Enclosing the natural occupation numbers of IF

IF has a bond of 1.92 Å, with z pointing from I to F. Ĥ is the Coulomb Hamiltonian of 10 electrons (24 more are frozen) in 8 orbitals: 3π⁴ 7σ² 4π⁴ of Hartree–Fock (RHF) in def2-TZVP (whose core potential replaces a further 28 electrons, not counted in the labels), and the span of their 3 most occupied MP2 natural virtuals. Its rounded integrals define a finite-basis problem, not the continuum one. Energies are in mEh, with totals counted from E(RHF) = −396.098 Eh. The Fock levels are 3π −662, 7σ −629, 4π −404, 8σ 262 and 5π 1027. Percentages are uncertified weights of vectors in excitations i → a of the RHF determinant (only the largest are listed).

ψ is the lowest of 326 ¹A₁ states (in C₂v), and n₁ ≥ … ≥ n₈ are the eigenvalues of its spin-summed one-electron density matrix. Given sharp floors L under its energy and β under the next level, bound them from the energies E and occupations of trial states φ: configuration interaction truncated by excitation rank. Bounds are rounded outwards. Widths are taken from the printed bounds; other table entries, intermediate steps and diagnostics use unrounded values.

As an exception, sums of occupations come from their rounded bounds. The margin (±) from Weyl's inequality is rounded up.

The second ¹A₁ level (88% 7σ → 8σ), rounded down, is β = 556. A verified Cholesky factorization of Ĥ − β plus a rank-one term proves that only ψ lies below it (this step needs the whole matrix, and is not timed below). A converged Temple bound gives L ≈ −87.2993. By Eckart, the angle between φ and ψ has sin²θ ≤ (E − L)/(β − L). Half of any orbital's occupation is a probability, sin²α, and no measurement separates two states by more than their angle, so α moves by at most θ. By min–max this holds for each n_k.

CISD lies 3.6623 above L, so θ ≤ arcsin √(3.6623/643.299) ≈ 0.07553. Its n₆ = 0.0326 has α = 0.1281, so ψ's lies between 2 sin²(0.1281 − θ) and 2 sin²(0.1281 + θ), in [0.005, 0.082]. Its n₅ = 1.9688 has α = 1.4456, so ψ's lies between 2 sin²(1.4456 − θ) and 2 sin²(1.4456 + θ), in [1.920, 1.996]. Weyl's inequality with the trace distance gives only n₆ = 0.0326 ± 0.151, which does not even prove it positive. The last column divides by the uncertified true n₆ = 0.0367.
φ | dimension | ms to find φ | E − L | θ ≤ | true θ (uncertified) | n₅ of φ | of ψ | n₆ of φ | of ψ | width/n₆
RHF | 1 | <0.1 | 87.3 | 0.378 | 0.19 | 2 | [1.728, 2] | 0 | [0, 0.272] | 7.4
CISD | 43 | 0.3 | 3.66 | 0.0756 | 0.030 | 1.9688 | [1.920, 1.996] | 0.0326 | [0.005, 0.082] | 2.1
CISDT | 127 | 1 | 2.76 | 0.0656 | 0.026 | 1.9684 | [1.927, 1.993] | 0.0334 | [0.008, 0.076] | 1.9
CISDTQ | 249 | 2 | 0.115 | 0.0134 | 0.0044 | 1.9653 | [1.957, 1.972] | 0.0365 | [0.029, 0.045] | 0.44
CISDTQ5 | 308 | 4 | 0.0101 | 0.00397 | 0.0012 | 1.9652 | [1.9630, 1.9673] | 0.0367 | [0.0345, 0.0389] | 0.12

With CISDTQ5's θ ≤ 0.00397:
occupation | φ's natural orbital | in φ | α | in ψ
n₁, n₂ | 86% 4π | 1.9989 | 1.5471 | [1.99846, 1.99922]
n₃, n₄ | 86% 3π | 1.9829 | 1.4781 | [1.9813, 1.9844]
n₅ | 100% 7σ | 1.9652 | 1.4384 | [1.9630, 1.9673]
n₆ | 100% 8σ | 0.0367 | 0.1358 | [0.0345, 0.0389]
n₇, n₈ | 100% 5π | 0.0173 | 0.0932 | [0.0158, 0.0189]

The weak occupations, from n₆ on, add up to [0.066, 0.077], while 10 less the others gives [0.065, 0.078]. Between 0.02 and 1.98, a common rule for choosing active orbitals, lie n₅ to n₆, and provably no others. Lowering L by 0.1 would widen n₆ to [0.029, 0.045], by 1 to [0.018, 0.061] and by 10 to [0.0002, 0.1322].

Varying I–F, with new orbitals, CISDTQ5 gives:
I–F | E − L | β − L | θ ≤ | n₅ of φ | of ψ | n₆ of φ | of ψ
1.70 Å | 0.00526 | 712 | 0.00272 | 1.9790 (7σ) | [1.9778, 1.9801] | 0.0234 (8σ) | [0.0222, 0.0246]
1.92 Å | 0.0101 | 643 | 0.00397 | 1.9652 (7σ) | [1.9630, 1.9673] | 0.0367 (8σ) | [0.0345, 0.0389]
2.20 Å | 0.0160 | 493 | 0.00570 | 1.9373 (7σ) | [1.9332, 1.9413] | 0.0649 (8σ) | [0.0609, 0.0690]
2.60 Å | 0.0258 | 267 | 0.00983 | 1.8611 (7σ) | [1.850, 1.871] | 0.1417 (8σ) | [0.131, 0.152]
3.10 Å | 0.0434 | 112 | 0.0197 | 1.6547 (7σ) | [1.624, 1.684] | 0.3481 (8σ) | [0.318, 0.379]

So n₆ rises at each step from 1.70 Å to 3.10 Å.